Cutting a C₁₄H₈ hydrocarbon with two squares and two hexagons into fragments: lower bounds in the Hubbard model

The molecule is C₁₄H₈, with the SMILES C1=CC2=C3C=CC4=CC=C4C3=CC=C12. Its 14 carbons, numbered in that order, have one π orbital each, and the 17 bonds are 1–2–…–14, 1–14, 3–14, 4–11 and 7–10. The Hamiltonian is H = −t Σ hᵢⱼ + U Σ nᵢ↑nᵢ↓, where hᵢⱼ = Σσ (c†ᵢσ cⱼσ + h.c.) hops along a bond. Here t = 1 and U = 2, so energies are in units of t.

We bound E₀, the lowest energy of this finite lattice model with 14 π electrons, using interacting pieces of at most six atoms.

Bounds are rounded outwards (lower ones down, upper ones up), unless marked “about”. Gaps and percentages come from the printed numbers.

From above, the best determinant found, which breaks spin symmetry with |n↑ − n↓| up to 0.60, gives −11.861 and a matrix-product state of bond dimension 200 gives E₀ ≤ −12.590, with a hopping energy of −17.2. For a lower bound, put xᵢ = nᵢ − 1 and qᵢ = xᵢ²/2. Since Σxᵢ = 0, the on-site terms equal 2Σqᵢ. If H is cut into pieces, E₀ is at least the sum of their lowest eigenvalues, each taken over all electron numbers N and spins S (Anderson's bound).

Start with the bonds. Each term is shared equally among those of the 17 pieces that contain it. Like pieces share a row.

piece | how many | N, S | energy ≥
−h₁₂ + q₁ + q₂ | 4 | 2, 0 | −1.5616
−h₁,₁₄ + q₁ + (2/3)q₁₄ | 8 | 2, 0 | −1.6263
−h₃₄ + (2/3)(q₃ + q₄) | 5 | 2, 0 | −1.6943

So E₀ ≥ −4×1.5616 − 8×1.6263 − 5×1.6943 = −27.7283.

The next table tunes the shares, then adds a free-electron piece that spans the whole graph (its minimum is −Σ|one-electron levels|), and then lets overlapping pieces trade terms Sᵢ·Sⱼ, xᵢxⱼ and longer hops that cancel in the sum. A piece that lies inside a larger one is dropped.

pieces | how many | atoms in each | equal | tuned | free piece | trades | gap/hopping energy | seconds
bonds | 17 | 2 | −27.73 | −27.72 | −16.91 | −16.91 | 25% | 1.7
stars (an atom and its neighbours) | 14 | 3–4 | −17.00 | −15.70 | −14.84 | −14.80 | 13% | 2.8
connected triples | 26 | 3 | −19.10 | −18.06 | −15.37 | −15.34 | 16% | 5.4
squares and hexagons | 4 | 4–6 | −16.11 | −15.65 | −14.68 | −14.51 | 11% | 2.8
connected sets of four | 40 | 4 | −18.87 | −14.38 | −14.28 | −13.93 | 7.8% | 18
bonds with all their neighbours | 11 | 4–6 | −16.44 | −13.86 | −13.80 | −13.24 | 3.8% | 32

For the bonds with all their neighbours, the three steps remove 67%, 2% and 15% of the equal shares' gap. The connected sets of four end above the squares and hexagons, although the latter have up to six atoms. Without the free piece, the tuned bonds do worse than simply dropping U, which gives about −18.29.

Here is a whole certificate on the bonds with all their neighbours, with the shares from the column “free piece” rounded. Four pieces are left with no terms. Copies are images under the twofold symmetry of H. A piece's slack is its mean in the symmetry-averaged trial state less its bound.

piece | copies | N, S | energy ≥ | slack
−0.9h₁₂ − 0.85(h₁,₁₄ + h₂₃) − 0.2h₃₄ − 0.8h₃,₁₄ − 0.25h₁₃,₁₄ + 2(q₁ + q₂) + 1.8q₃ − 0.25q₄ − 0.1q₁₃ + 1.6q₁₄ | 2 | 6, 0 | −2.652 | 0.156
−0.5h₃₄ − 0.6h₄₅ − 0.35h₄,₁₁ − 0.1h₅₆ + 0.2q₃ + 2.15q₄ + 0.9q₅ − 0.05q₁₁ | 2 | 4, 0 or 6, 0 | −1.204 | 0.173
−0.05(h₃₄ + h₄₅ + h₁₀,₁₁ + h₁₁,₁₂) − 0.1h₄,₁₁ + 0.3(q₄ + q₁₁) | 1 | tie, 4 to 8 electrons | −0.224 | 0.035
−0.1h₄₅ − 0.7h₅₆ − 0.55h₆₇ − 0.15q₄ + 1.1q₅ + 2.1q₆ + 0.4q₇ | 2 | 3, 1/2 or 5, 1/2 | −1.208 | 0.165
−0.1(h₁₂ + h₈₉) − 0.15(h₁,₁₄ + h₂₃ + h₇₈ + h₉,₁₀) − 0.25(h₃₄ + h₄₅ + h₁₀,₁₁ + h₁₁,₁₂) − 0.2(h₃,₁₄ + h₄,₁₁ + h₅₆ + h₆₇ + h₇,₁₀ + h₁₂,₁₃ + h₁₃,₁₄) | 1 | free | −3.489 | 0.228

So E₀ ≥ −2×2.652 − 2×1.204 − 0.224 − 2×1.208 − 3.489 = −13.841. The slacks of all copies add up to 1.251, which is this certificate's gap, and 28% of that lies in the piece on {3, 4, 5, 6, 11} and its image. The best entry in the table of all the cuts gives −13.24 ≤ E₀ ≤ −12.590.